A lower bound worked in full for H₂SiAlH with Si–H at 2 Å, (4e, 4o)

The model geometry is Cs, with these bond lengths in Å: Al–Si 2.27; Al–H1 1.60; Si–H2, Si–H3 1.63. Angles: H2–Si–Al 56°, H1–Al–Si 156°. Dihedral: H2–Si–Al–H1 −50°. From there Si–H2 and Si–H3 are set to 2 Å, the pieces moving rigidly. H is the Coulomb Hamiltonian of 4 electrons in the 4 natural orbitals of a ¹A′ CASSCF/cc-pVDZ solution, with 13 inner orbitals (11 a′, 2 a″) kept full.

Orbitals (Cs labels; main atomic weights):
1 (a′): σ(Si–H); H2/H3 1s 46%, Si 3p 32%
2 (a″): σ(Si–H); H2/H3 1s 59%, Si 3p 23%
3 (a′): σ*(Si–H); H2/H3 1s 48%, Si 3p 37%
4 (a″): mixed; Si 3p 45%, H2/H3 1s 39%

With E_pq = Σ_σ a†_pσ a_qσ, and leaving out the constant energy of the nuclei and inner orbitals, H = Σ h_pq E_pq + ½ Σ (pq|rs)(E_pq E_rs − δ_qr E_ps). The integrals below, rounded to whole millihartrees (mEh), define this finite model, whose lower bounds say nothing about the continuum. Those not related to them by permutation symmetry are zero.
h₁₁ = −1337, h₂₂ = −1351, h₃₃ = −974, h₄₄ = −919, h₁₃ = 54, h₂₄ = −85
(11|11) = 340, (22|22) = 357, (33|33) = 389, (44|44) = 346, (11|22) = 338, (11|33) = 352, (11|44) = 322, (22|33) = 356, (22|44) = 338, (33|44) = 350
(12|12) = 101, (13|13) = 69, (14|14) = 54, (23|23) = 72, (24|24) = 73, (34|34) = 95
(11|13) = −29, (11|24) = 49, (12|14) = 64, (12|23) = −74, (12|34) = −91, (13|22) = −50, (13|24) = −60, (13|33) = −39, (13|44) = −39, (14|23) = −60, (14|34) = −65, (22|24) = 52, (23|34) = 76, (24|33) = 58, (24|44) = 35

Enclose its lowest singlet energy E by a trial state and a certificate short enough to check.

Energy bounds are rounded outwards (lower ones down, upper ones up), and floors on eigenvalues and the certificate's constant are rounded down. Gaps come from the printed energies.

The determinant Φ with occupations |2200⟩ has E₀ = 2h₁₁ + 2h₂₂ + (11|11) + (22|22) + 4(11|22) − 2(12|12) = −3529. These orthogonal functions have its spin:
E₄₂²Φ/2, with coupling to Φ (24|24) = 73, lies −2h₂₂ + 2h₄₄ − (22|22) + (44|44) − 4(11|22) + 4(11|44) + 2(12|12) − 2(14|14) = 883 above it
E₃₂E₄₁Φ, with squared norm 4 and coupling to Φ −2(13|24) + 4(14|23) = −120
E₃₁²Φ/2, with coupling to Φ (13|13) = 69
E₃₂²Φ/2, with coupling to Φ (23|23) = 72
E₄₁²Φ/2, with coupling to Φ (14|14) = 54
On Φ and these, H − E₀ has the lower triangle [0; 73, 883; −120, 302, 3844; 69, 0, 302, 905; 72, 95, −58, 101, 906; 54, 101, −58, 95, 0, 898]. The coefficients 1, −0.08, 0.04, −0.08, −0.06, −0.04 give E ≤ −3529 − 23.2536/1.0244 ≤ −3551.69. Full CI, which is numerically exact, gives E ≤ −3567.088, so the correlation energy E₀ − E is 38.088 mEh.

On 4 electrons, H is a sum over pairs of K = (h + h′)/3 + v, where h and h′ act on the pair's two electrons and v is their repulsion. A singlet has on average 3 singlet and 3 triplet pairs. Each costs at least K's lowest eigenvalue for its spin (the D condition). The normalized pair 11 has 2×(−1337)/3 + 340 = −551.3, and 12 has (−1337 − 1351)/3 + 338 ± 101. Here are K's blocks, as rounded lower triangles, each with a floor on its eigenvalues that was proved by exact elimination.
Singlet 11, 13, 22, 24, 33, 44: [−551.3; −15.6, −349.3; 101.0, −104.7, −543.7; 90.5, −151.0, 33.5, −345.7; 69.0, −29.7, 72.0, 107.5, −260.3; 54.0, −91.9, 73.0, 9.4, 95.0, −266.7] ≥ −680.5
Singlet 12, 14, 23, 34: [−457.0; 84.7, −376.0; −106.0, −151.0, −347.0; −120.0, −86.0, 105.7, −186.0] ≥ −530.7
Triplet 12, 14, 23, 34: [−659.0; −43.3, −484.0; −42.0, −31.0, −491.0; 0, 44.0, 46.3, −376.0] ≥ −683.1
Triplet 13, 24: [−487.3; −31.0, −491.7] ≥ −520.6
So E ≥ −3×680.5 − 3×683.1 = −4090.8, a gap of 1375% of the correlation energy.

Holes give the Q condition. The full shell has the Fock elements F₁₁ = −1337 + 340 + 2×338 − 101 + 2×352 − 69 + 2×322 − 54 = 803, F₂₂ = −1351 + 357 + 2×338 − 101 + 2×356 − 72 + 2×338 − 73 = 824, F₃₃ = −974 + 389 + 2×352 − 69 + 2×356 − 72 + 2×350 − 95 = 1295, F₄₄ = −919 + 346 + 2×322 − 54 + 2×338 − 73 + 2×350 − 95 = 1225, F₁₃ = −53 and F₂₄ = 76, and the energy tr(h + F) = −434. Its 4 holes have −F for h and the same repulsion, and form 3 singlet and 3 triplet pairs.
Singlet 11, 13, 22, 24, 33, 44: [−195.3; −16.0, −278.3; 101.0, −104.7, −192.3; 90.5, −151.0, 37.7, −272.0; 69.0, −30.2, 72.0, 107.5, −474.3; 54.0, −91.9, 73.0, 13.7, 95.0, −470.7] ≥ −604.0
Singlet 12, 14, 23, 34: [−103.3; 87.7, −300.0; −106.3, −151.0, −278.3; −120.0, −86.3, 108.7, −395.0] ≥ −468.6
Triplet 12, 14, 23, 34: [−305.3; −40.3, −408.0; −41.7, −31.0, −422.3; 0, 43.7, 43.3, −585.0] ≥ −609.9
Triplet 13, 24: [−416.3; −31.0, −418.0] ≥ −448.2
So E ≥ −434 − 3×604.0 − 3×609.9 = −4075.7, a gap of 1335%.

Subtracting squares first does better. Let γ_pq = ⟨E_pq⟩ and Γ_pq,rs = Σ_στ ⟨a†_pσ a†_qτ a_sτ a_rσ⟩ = Γ_qp,sr = Γ_rs,pq in a real state, so that ⟨H⟩ = Σ h_pq γ_pq + ½ Σ (pr|qs) Γ_pq,rs. ‖B‖² is ⟨B†B⟩ summed over any spin components, P†_pq = a†_p↑a†_q↓ + a†_q↑a†_p↓ (one term if p = q), and σ_pq = a†_p σ a_q with Pauli's matrices.
s₁ = ‖P†₁₂ − 0.51P†₂₃ + 0.47P†₁₄ − 0.15P†₃₄‖² = 3.007 − 1.2209γ₁₁ − 1.2601γ₂₂ − 0.2826γ₃₃ − 0.2434γ₄₄ + 1.161γ₁₃ − 1.093γ₂₄ + Γ₁₂,₁₂ + Γ₁₂,₂₁ + 0.2209Γ₁₄,₁₄ + 0.2209Γ₁₄,₄₁ + 0.2601Γ₂₃,₂₃ + 0.2601Γ₂₃,₃₂ + 0.0225Γ₃₄,₃₄ + 0.0225Γ₃₄,₄₃ + 0.94Γ₁₂,₁₄ − 1.02Γ₁₂,₂₃ − 1.02Γ₁₂,₃₂ − 0.3Γ₁₂,₃₄ + 0.94Γ₁₂,₄₁ − 0.3Γ₁₂,₄₃ − 0.4794Γ₁₄,₂₃ − 0.4794Γ₁₄,₃₂ − 0.141Γ₁₄,₃₄ − 0.141Γ₁₄,₄₃ + 0.153Γ₂₃,₃₄ + 0.153Γ₂₃,₄₃
s₂ = ‖P†₂₂ + 0.91P†₁₁ + 0.17P†₃₃ + 0.15P†₄₄‖² = 1.8795 − 0.8281γ₁₁ − γ₂₂ − 0.0289γ₃₃ − 0.0225γ₄₄ + 0.41405Γ₁₁,₁₁ + 0.5Γ₂₂,₂₂ + 0.01445Γ₃₃,₃₃ + 0.01125Γ₄₄,₄₄ + 0.91Γ₁₁,₂₂ + 0.1547Γ₁₁,₃₃ + 0.1365Γ₁₁,₄₄ + 0.17Γ₂₂,₃₃ + 0.15Γ₂₂,₄₄ + 0.0255Γ₃₃,₄₄
s₃ = ‖P†₁₃ − 0.9P†₂₄ − 0.8P†₂₂ − 0.09P†₄₄‖² = 4.2681 − γ₁₁ − 1.45γ₂₂ − γ₃₃ − 0.8181γ₄₄ − 1.602γ₂₄ + Γ₁₃,₁₃ + Γ₁₃,₃₁ + 0.32Γ₂₂,₂₂ + 0.81Γ₂₄,₂₄ + 0.81Γ₂₄,₄₂ + 0.00405Γ₄₄,₄₄ − 1.6Γ₁₃,₂₂ − 1.8Γ₁₃,₂₄ − 1.8Γ₁₃,₄₂ − 0.18Γ₁₃,₄₄ + 1.44Γ₂₂,₂₄ + 0.072Γ₂₂,₄₄ + 0.162Γ₂₄,₄₄
s₄ = ‖P†₁₁ + 0.87P†₂₄ − 0.73P†₁₃ + 0.14P†₃₃‖² = 3.5992 − 1.5329γ₁₁ − 0.7569γ₂₂ − 0.5525γ₃₃ − 0.7569γ₄₄ + 1.6644γ₁₃ + 0.5Γ₁₁,₁₁ + 0.5329Γ₁₃,₁₃ + 0.5329Γ₁₃,₃₁ + 0.7569Γ₂₄,₂₄ + 0.7569Γ₂₄,₄₂ + 0.0098Γ₃₃,₃₃ − 1.46Γ₁₁,₁₃ + 1.74Γ₁₁,₂₄ + 0.14Γ₁₁,₃₃ − 1.2702Γ₁₃,₂₄ − 0.2044Γ₁₃,₃₃ − 1.2702Γ₁₃,₄₂ + 0.2436Γ₂₄,₃₃
s₅ = ‖σ₃₄ + σ₄₃ − 0.8σ₂₁ − 0.79σ₁₂‖² = 1.92γ₁₁ + 1.8723γ₂₂ + 3γ₃₃ + 3γ₄₄ − 2.5282Γ₁₂,₁₂ − 1.2641Γ₁₂,₂₁ − 4Γ₃₄,₃₄ − 2Γ₃₄,₄₃ − 3.792Γ₁₁,₂₂ + 3.18Γ₁₃,₂₄ + 6.36Γ₁₃,₄₂ + 3.18Γ₁₄,₂₃ + 6.36Γ₁₄,₃₂ − 6Γ₃₃,₄₄
s₆ = ‖P†₁₄ − 0.93P†₂₃ − 0.92P†₁₂ + 0.13P†₃₄‖² = 5.4564 − 1.8464γ₁₁ − 1.7113γ₂₂ − 0.8818γ₃₃ − 1.0169γ₄₄ − 1.9712γ₁₃ + 2.0818γ₂₄ + 0.8464Γ₁₂,₁₂ + 0.8464Γ₁₂,₂₁ + Γ₁₄,₁₄ + Γ₁₄,₄₁ + 0.8649Γ₂₃,₂₃ + 0.8649Γ₂₃,₃₂ + 0.0169Γ₃₄,₃₄ + 0.0169Γ₃₄,₄₃ − 1.84Γ₁₂,₁₄ + 1.7112Γ₁₂,₂₃ + 1.7112Γ₁₂,₃₂ − 0.2392Γ₁₂,₃₄ − 1.84Γ₁₂,₄₁ − 0.2392Γ₁₂,₄₃ − 1.86Γ₁₄,₂₃ − 1.86Γ₁₄,₃₂ + 0.26Γ₁₄,₃₄ + 0.26Γ₁₄,₄₃ − 0.2418Γ₂₃,₃₄ − 0.2418Γ₂₃,₄₃
s₇ = ‖P†₂₃ + 0.97P†₁₄ + 0.05P†₁₂ − 0.02P†₃₄‖² = 3.8876 − 0.9434γ₁₁ − 1.0025γ₂₂ − 1.0004γ₃₃ − 0.9413γ₄₄ − 0.0612γ₁₃ − 0.057γ₂₄ + 0.0025Γ₁₂,₁₂ + 0.0025Γ₁₂,₂₁ + 0.9409Γ₁₄,₁₄ + 0.9409Γ₁₄,₄₁ + Γ₂₃,₂₃ + Γ₂₃,₃₂ + 0.0004Γ₃₄,₃₄ + 0.0004Γ₃₄,₄₃ + 0.097Γ₁₂,₁₄ + 0.1Γ₁₂,₂₃ + 0.1Γ₁₂,₃₂ − 0.002Γ₁₂,₃₄ + 0.097Γ₁₂,₄₁ − 0.002Γ₁₂,₄₃ + 1.94Γ₁₄,₂₃ + 1.94Γ₁₄,₃₂ − 0.0388Γ₁₄,₃₄ − 0.0388Γ₁₄,₄₃ − 0.04Γ₂₃,₃₄ − 0.04Γ₂₃,₄₃

In ⟨H⟩ − 171.8s₁ − 186.3s₂ − 79s₃ − 62s₄ − 19.5s₅ − 26s₆ − 4s₇, these coefficients change:
constant: −3.007×171.8 − 1.8795×186.3 − 4.2681×79 − 3.5992×62 − 5.4564×26 − 3.8876×4 ≥ −1584.51
γ₁₁: −1337 + 1.2209×171.8 + 0.8281×186.3 + 79 + 1.5329×62 − 1.92×19.5 + 1.8464×26 + 0.9434×4 ≈ −784.59
γ₂₂: −1351 + 1.2601×171.8 + 186.3 + 1.45×79 + 0.7569×62 − 1.8723×19.5 + 1.7113×26 + 1.0025×4 ≈ −774.74
γ₃₃: −974 + 0.2826×171.8 + 0.0289×186.3 + 79 + 0.5525×62 − 3×19.5 + 0.8818×26 + 1.0004×4 ≈ −838.38
γ₄₄: −919 + 0.2434×171.8 + 0.0225×186.3 + 0.8181×79 + 0.7569×62 − 3×19.5 + 1.0169×26 + 0.9413×4 ≈ −789.73
γ₁₃: 108 − 1.161×171.8 − 1.6644×62 + 1.9712×26 + 0.0612×4 ≈ −143.16
γ₂₄: −170 + 1.093×171.8 + 1.602×79 − 2.0818×26 + 0.057×4 ≈ 90.44
Γ₁₁,₁₁: 170 − 0.41405×186.3 − 0.5×62 ≈ 61.86
Γ₁₂,₁₂: 338 − 171.8 + 2.5282×19.5 − 0.8464×26 − 0.0025×4 ≈ 193.48
Γ₁₂,₂₁: 101 − 171.8 + 1.2641×19.5 − 0.8464×26 − 0.0025×4 ≈ −68.17
Γ₁₃,₁₃: 352 − 79 − 0.5329×62 ≈ 239.96
Γ₁₃,₃₁: 69 − 79 − 0.5329×62 ≈ −43.04
Γ₁₄,₁₄: 322 − 0.2209×171.8 − 26 − 0.9409×4 ≈ 254.29
Γ₁₄,₄₁: 54 − 0.2209×171.8 − 26 − 0.9409×4 ≈ −13.71
Γ₂₂,₂₂: 178.5 − 0.5×186.3 − 0.32×79 = 60.07
Γ₂₃,₂₃: 356 − 0.2601×171.8 − 0.8649×26 − 4 ≈ 284.83
Γ₂₃,₃₂: 72 − 0.2601×171.8 − 0.8649×26 − 4 ≈ 0.83
Γ₂₄,₂₄: 338 − 0.81×79 − 0.7569×62 ≈ 227.08
Γ₂₄,₄₂: 73 − 0.81×79 − 0.7569×62 ≈ −37.92
Γ₃₃,₃₃: 194.5 − 0.01445×186.3 − 0.0098×62 ≈ 191.2
Γ₃₄,₃₄: 350 − 0.0225×171.8 + 4×19.5 − 0.0169×26 − 0.0004×4 ≈ 423.69
Γ₃₄,₄₃: 95 − 0.0225×171.8 + 2×19.5 − 0.0169×26 − 0.0004×4 ≈ 129.69
Γ₄₄,₄₄: 173 − 0.01125×186.3 − 0.00405×79 ≈ 170.58
Γ₁₁,₁₃: −58 + 1.46×62 = 32.52
Γ₁₁,₂₂: 101 − 0.91×186.3 + 3.792×19.5 ≈ 5.41
Γ₁₁,₂₄: 128 − 1.74×62 = 20.12
Γ₁₁,₃₃: 69 − 0.1547×186.3 − 0.14×62 ≈ 31.5
Γ₁₁,₄₄: 54 − 0.1365×186.3 ≈ 28.57
Γ₁₂,₁₄: 98 − 0.94×171.8 + 1.84×26 − 0.097×4 = −16.04
Γ₁₂,₂₃: −148 + 1.02×171.8 − 1.7112×26 − 0.1×4 ≈ −17.66
Γ₁₂,₃₂: −100 + 1.02×171.8 − 1.7112×26 − 0.1×4 ≈ 30.34
Γ₁₂,₃₄: −120 + 0.3×171.8 + 0.2392×26 + 0.002×4 ≈ −62.23
Γ₁₂,₄₁: 128 − 0.94×171.8 + 1.84×26 − 0.097×4 = 13.96
Γ₁₂,₄₃: −120 + 0.3×171.8 + 0.2392×26 + 0.002×4 ≈ −62.23
Γ₁₃,₂₂: −148 + 1.6×79 = −21.6
Γ₁₃,₂₄: −182 + 1.8×79 + 1.2702×62 − 3.18×19.5 ≈ −23.06
Γ₁₃,₃₃: −78 + 0.2044×62 ≈ −65.33
Γ₁₃,₄₂: −120 + 1.8×79 + 1.2702×62 − 6.36×19.5 ≈ −23.07
Γ₁₃,₄₄: −130 + 0.18×79 = −115.78
Γ₁₄,₂₃: −182 + 0.4794×171.8 − 3.18×19.5 + 1.86×26 − 1.94×4 ≈ −121.05
Γ₁₄,₃₂: −120 + 0.4794×171.8 − 6.36×19.5 + 1.86×26 − 1.94×4 ≈ −121.06
Γ₁₄,₃₄: −78 + 0.141×171.8 − 0.26×26 + 0.0388×4 ≈ −60.38
Γ₁₄,₄₃: −130 + 0.141×171.8 − 0.26×26 + 0.0388×4 ≈ −112.38
Γ₂₂,₂₄: 104 − 1.44×79 = −9.76
Γ₂₂,₃₃: 72 − 0.17×186.3 ≈ 40.33
Γ₂₂,₄₄: 73 − 0.15×186.3 − 0.072×79 ≈ 39.37
Γ₂₃,₃₄: 152 − 0.153×171.8 + 0.2418×26 + 0.04×4 ≈ 132.16
Γ₂₃,₄₃: 116 − 0.153×171.8 + 0.2418×26 + 0.04×4 ≈ 96.16
Γ₂₄,₃₃: 152 − 0.2436×62 ≈ 136.9
Γ₂₄,₄₄: 70 − 0.162×79 ≈ 57.2
Γ₃₃,₄₄: 95 − 0.0255×186.3 + 6×19.5 ≈ 207.25
Sharing each, unrounded, among its equal moments gives new integrals, and a new K.
Singlet 11, 13, 22, 24, 33, 44: [−399.34; −10.75, −344.07; 5.41, −15.27, −396.36; 14.23, −23.06, 14.41, −332.33; 31.50, −79.94, 40.33, 96.80, −176.52; 28.57, −81.87, 39.37, 61.76, 207.25, −185.32] ≥ −403.90
Singlet 12, 14, 23, 34: [−394.46; 14.03, −284.20; −17.51, −121.05, −252.05; −62.23, −110.24, 129.23, 10.68] ≥ −403.89
Triplet 12, 14, 23, 34: [−258.13; 0.07, −256.77; −0.14, 0.01, −253.71; 0, 2.14, 2.93, −248.70] ≥ −258.14
Triplet 13, 24: [−257.99; 0.01, −256.49] ≥ −258.00
So E ≥ −1584.51 − 3×403.90 − 3×258.14 = −3570.63, a gap of 9.3%, and with the short trial state −3570.63 ≤ E ≤ −3551.69.

What each square buys, with the weights optimized afresh each time:
square | E ≥ with those up to it | E ≥ with all but it
s₁ | −3825 | −3865
s₂ | −3691.3 | −3760.2
s₃ | −3659.1 | −3652.2
s₄ | −3605.2 | −3642.4
s₅ | −3593.7 | −3605.0
s₆ | −3570.3 | −3593.7
s₇ | −3570.3 | −3570.3

A semidefinite program over all squares of aa, a†a† and a†a (DQG) certifies −3567.393 (a gap of 0.80%, in 0.02 s). Adding T1 and T2′, the sums of two squares of cubic operators whose three-electron terms cancel, gives −3567.089 (exact but for rounding).